Certified bond orders and spin correlations of a ring of 9 sites with bonds to first and second neighbours in the Hubbard model

The nine sites have one orbital each, and the 18 bonds are 1–2–…–9, 1–3, 1–8, 1–9, 2–4, 2–9, 3–5, 4–6, 5–7, 6–8 and 7–9. The Hamiltonian is H = −t Σ hᵢⱼ + U Σ nᵢ↑nᵢ↓, where hᵢⱼ = Σσ (c†ᵢσ cⱼσ + h.c.) hops along a bond. Here t = 1 and U = 8, so energies are in units of t.

Consider the lowest state of this finite lattice model with eight electrons and total spin S = Sᶻ = 0, or the equal mixture if there are several. We bound its expectation values of seven local operators X, such as h₁₃, n₁↑n₁↓ and S₁·S₃. A bond's order is ⟨hᵢⱼ⟩/2.

Bounds are rounded outwards (lower ones down, upper ones up). Ratios and percentages come from the printed numbers.

The one-electron levels are −4, −1.879 (twice), 0.347 (twice), 1.532 (twice) and 2 (twice), so eight free electrons leave an open shell, with two in the two orbitals at 0.347. A Lanczos vector of spin 0 over 15,876 determinants shows that the lowest singlet has ⟨H⟩ ≤ −6.9986, against −5.3268 for the best determinant found, a correlation energy of 1.6718. So that singlet's ⟨X⟩ lies between the least and greatest values over all moments that obey its ceiling on ⟨H⟩, make ⟨A†B⟩ a positive semidefinite matrix, and have ⟨A†Z⟩ = 0 for Z = Σnᵢ − 8 and the total Sᶻ and S⁺. They are also invariant under spin rotations and the 18 permutations of the sites that preserve H. A and B run over 1, cᵢσ, nᵢ, nᵢ↑nᵢ↓, cᵢ↑cᵢ↓ and the spins Sᵢ and the families below, together with adjoints, spin-rotated images and i ↔ j.

level | added | moments | ⟨H⟩ ≥ | room under the ceiling | room/correlation energy | seconds for all X
1 | nᵢ↓cᵢ↑ on the 9 sites | 34 | −9.0596 | 2.0610 | 123% | 0.7
2 | Sᶻᵢcⱼ↑ + S⁻ᵢcⱼ↓ on the 18 bonds; Sᶻᵢcₖ↑ + S⁻ᵢcₖ↓ on the 18 pairs i, k two bonds apart | 206 | −7.6103 | 0.6117 | 37% | 5.4
3 | nᵢcⱼ↑ on the 18 bonds; Sᵢ×Sⱼ on the 18 bonds; Sᶻᵢ(nⱼ↓ − ½)cⱼ↑ + S⁻ᵢ(nⱼ↑ − ½)cⱼ↓ on the 18 bonds; c†ᵢσ cⱼσ′ and cᵢσ cⱼσ′ on the 18 bonds | 611 | −7.3366 | 0.3380 | 20% | 38
4 | stationarity conditions, ⟨[H, A†B]⟩ = 0, true of any eigenstate, for A and B of the form cᵢ↑ or nᵢ↓cᵢ↑ | 613 | −7.3365 | 0.3379 | 20% | 43

Each end of each interval on ⟨X⟩ has its own verified certificate.

X | level 1 | level 2 | level 3 | level 4 | symmetry-averaged trial state
h₁₂ | [0.11, 1.06] | [0.28, 0.77] | [0.349, 0.710] | [0.356, 0.698] | 0.544
h₁₃ | [0.14, 1.04] | [0.33, 0.85] | [0.414, 0.803] | [0.414, 0.777] | 0.568
h₁₃ − h₁₂ | [−0.83, 0.83] | [−0.39, 0.48] | [−0.259, 0.386] | [−0.257, 0.372] | 0.024
n₁↑n₁↓ | [0.005, 0.105] | [0.015, 0.080] | [0.022, 0.072] | [0.028, 0.068] | 0.042
S₁·S₂ | [−0.62, 0.51] | [−0.32, 0.05] | [−0.277, 0.002] | [−0.277, 0.002] | −0.169
S₁·S₃ | [−0.62, 0.51] | [−0.35, 0.03] | [−0.302, −0.033] | [−0.302, −0.033] | −0.187
S₁·S₄ | [−0.33, 0.66] | [−0.21, 0.18] | [−0.113, 0.164] | [−0.113, 0.164] | 0.098

No level proves that ⟨h₁₃⟩ > ⟨h₁₂⟩ or that the spins on sites 1 and 4 are ferromagnetically correlated, as in the trial state. Subtracting level 4's intervals of h₁₃ and h₁₂ would give [−0.284, 0.421], 1.12 times as wide as bounding the difference itself. Stationarity narrows the intervals by 0% for S₁·S₂ up to 20% for n₁↑n₁↓.

A worse trial state raises the ceiling. At level 3 the interval for h₁₂ then grows like this:

ceiling raised by | room | interval | width/√room
0 | 0.3380 | [0.349, 0.710] | 0.62
0.3 | 0.6380 | [0.283, 0.790] | 0.63
1 | 1.3380 | [0.165, 0.934] | 0.66
5 | 5.3380 | [−0.235, 1.178] | 0.61

From the first row to the third, the width goes as the room to the power 0.55, near the ½ expected if the least energy at fixed ⟨X⟩ is quadratic in ⟨X⟩.